Young-diagram inequalities for an SU(4) strip with three sites, one triangle and one square per cell

For each n ∈ ℤ, the sites aₙ, bₙ and cₙ have four states (colours), P swaps two sites, and

H = Σₙ [P(aₙ, bₙ) + P(bₙ, cₙ) + P(aₙ, cₙ) + P(aₙ, bₙ₊₁) + P(bₙ, cₙ₊₁) + P(cₙ, aₙ₊₂)].

Bound the ground-state energy per cell, e, in exact rationals.

Bounds are rounded outwards (lower ones down, upper ones up), but values after ≈ are rounded to the nearest. The gap and percentages come from the printed bounds.

Averaged over n, let x = ⟨P(aₙ, bₙ) + P(bₙ, cₙ)⟩/2, y = ⟨P(aₙ, cₙ)⟩, z = ⟨P(aₙ, bₙ₊₁) + P(bₙ, cₙ₊₁)⟩/2 and u = ⟨P(cₙ, aₙ₊₂)⟩, so that e = 2x + y + 2z + u. A block here is two groups of sites, with one coupling inside each and one between them. The sum P(A) of all swaps in a group equals Σ(column − row) over the boxes of its Young diagram, which has at most four rows and is written by row lengths. The swaps across are P(A; B) = P(A ∪ B) − P(A) − P(B), and α⊗β → γ gives the diagrams of A, B and A ∪ B. A block's lowest level, averaged over its images under the lattice's symmetries, is a linear inequality on the means, and a linear program combines these.

Single bonds give x ≥ −1, y ≥ −1, z ≥ −1 and u ≥ −1, so e ≥ −2 − 1 − 2 − 1 = −6. Such blocks of three or four gain nothing in x, y, z and u alone.

Blocks of five sites:
- P(b₁, a₂, b₂, a₄; c₂) is least for [211]⊗[1] → [2111], at −5 + 2 = −3, so x + y + z + u ≥ −3 (the last optimum had −4).
- P(a₁, a₂, c₂, c₃; b₂) is least for [211]⊗[1] → [2111], at −5 + 2 = −3, so x + z ≥ −3/2 (was −2).
Then e = (x + y + z + u) + (x + z) ≥ −3 − 3/2 = −9/2 = −4.5. An optimal point is x = −1/2, y = −1, z = −1, u = −1/2. Such blocks of six gain nothing in x, y, z and u alone.

Bring in the uncoupled p = ⟨P(aₙ, aₙ₊₁) + P(cₙ, cₙ₊₁)⟩/2, q = ⟨P(bₙ, bₙ₊₁)⟩, r = ⟨P(bₙ, aₙ₊₂) + P(cₙ, bₙ₊₂)⟩/2 and t = ⟨P(bₙ, aₙ₊₃) + P(cₙ, bₙ₊₃)⟩/2, which must cancel in the end:
- P(b₁, a₂, c₃, a₄; b₂, c₂) is least for [211]⊗[2] → [2211], at −5 + 2 − 1 = −4, tied with [22]⊗[11] → [2211], [22]⊗[2] → [222] and [31]⊗[11] → [3111], so x + y + 2z + u + p + q + r ≥ −4.
- P(b₁, c₁, a₂, b₂; a₁, c₂) is least for [211]⊗[2] → [2211], at −5 + 2 − 1 = −4, tied with [22]⊗[11] → [2211], [22]⊗[2] → [222] and [31]⊗[11] → [3111], so x + y + z + p ≥ −2.
- 3P(b₁, b₂, a₄; c₂) − P(b₁, b₂, a₄) is least for [111]⊗[1] → [1111], at 3(−6 + 3) − (−3) = −6, tied with [21]⊗[1] → [211] and [3]⊗[1] → [31], so 3x + 3z + 3u − q − r − t ≥ −6.
- 2P(a₁, a₂; b₂) − P(a₁, a₂) is least for [11]⊗[1] → [111], at 2(−3 + 1) − (−1) = −3, tied with [2]⊗[1] → [21], so 2x + 2z − p ≥ −3.
- 2P(b₁, b₂; a₁) − P(b₁, b₂) is least for [11]⊗[1] → [111], at 2(−3 + 1) − (−1) = −3, tied with [2]⊗[1] → [21], so 2x + 2z − q ≥ −3.
- 2P(b₁, a₃; c₁) − P(b₁, a₃) is least for [11]⊗[1] → [111], at 2(−3 + 1) − (−1) = −3, tied with [2]⊗[1] → [21], so 2x + 2u − r ≥ −3.
- 2P(b₁, c₂; a₄) − P(b₁, c₂) is least for [11]⊗[1] → [111], at 2(−3 + 1) − (−1) = −3, tied with [2]⊗[1] → [21], so −z + 2u + 2t ≥ −3.
Then e = (23/36)(x + y + z + u) + (1/12)(x + y + 2z + u + p + q + r) + (5/18)(x + y + z + p) + (1/18)(3x + 3z + 3u − q − r − t) + (13/36)(2x + 2z − p) + (1/36)(2x + 2z − q) + (1/36)(2x + 2u − r) + (1/36)(−z + 2u + 2t) ≥ −23/12 − 1/3 − 5/9 − 1/3 − 13/12 − 1/12 − 1/12 − 1/12 = −161/36 ≈ −4.4722. An optimal point is x = −3/4, y = −7/12, z = −13/18, u = −17/18, p = 1/18, q = 1/18, r = −7/18, t = −11/12.

All two-group blocks of up to six among nine consecutive sites (ordered a₁, b₁, c₁, a₂, …), with 16 unknowns, give e ≥ −4.3849 from 16 inequalities, a separate certificate that is not printed. The uncoupled p, q, r and t were picked with hindsight, by trying subsets of the means in this program's certificate.

From above, take products of antisymmetrized blocks. A swap is −1 inside one, and between blocks its mean is the chance of equal colours. Periods of 1, 2, 3 and 4 cells were searched.
- Single sites, repeated every cell: give colour 1 to a₁, colour 2 to b₁ and colour 3 to c₁. Then x = 0, y = 0, z = 0 and u = 0, so e ≤ 0.
- Pairs, repeated every three cells: antisymmetrize a₁b₁ in colours {1, 2}, c₁a₃ in colours {3, 4}, a₂b₂ in colours {1, 3} and b₃c₃ in colours {1, 2}; give colour 4 to c₂. Then x = (−3×1 + 3×0)/6 = −1/2, y = 0, z = (3×1/4 + 3×0)/6 = 1/8 and u = (−1 + 0 + 1/4)/3 = −1/4, so e ≤ −1.
- Up to four sites, repeated every three cells: antisymmetrize a₁b₁c₁ in colours {1, 2, 3}, a₂b₂c₂ in colours {1, 2, 4} and a₃b₃c₃ in colours {1, 3, 4}. Then x = −1, y = −1, z = 2/9 and u = 2/9, so e ≤ −7/3 ≈ −2.3333.

Numerically, weighted clusters of 8 sites certify e ≥ −4.235 (0.6 s for the best cluster tried), and a matrix-product state of bond dimension 32 certifies e ≤ −2.845 (24 s). The gap between the rational bounds −4.3849 (from all two-group blocks) and −7/3 is 2.05, about 47% of the best upper bound's depth below the infinite-temperature energy of 1.5.

The matrix-product state has x = −0.915, y = −0.898, z = −0.088, u = 0.059, p = 0.225, q = 0.069, r = 0.181 and t = 0.255 (uncertified).

With coupling J on the u bonds, e = 2x + y + 2z + Ju. Leaving out the uncoupled pairs, the inequalities above give:

J | optimal x, y, z, u | e ≥
0 to 1 | −1/2, −1, −1, −1/2 | −4 − (1/2)J
1 to 4 | −1/2, −1/2, −1, −1 | −7/2 − J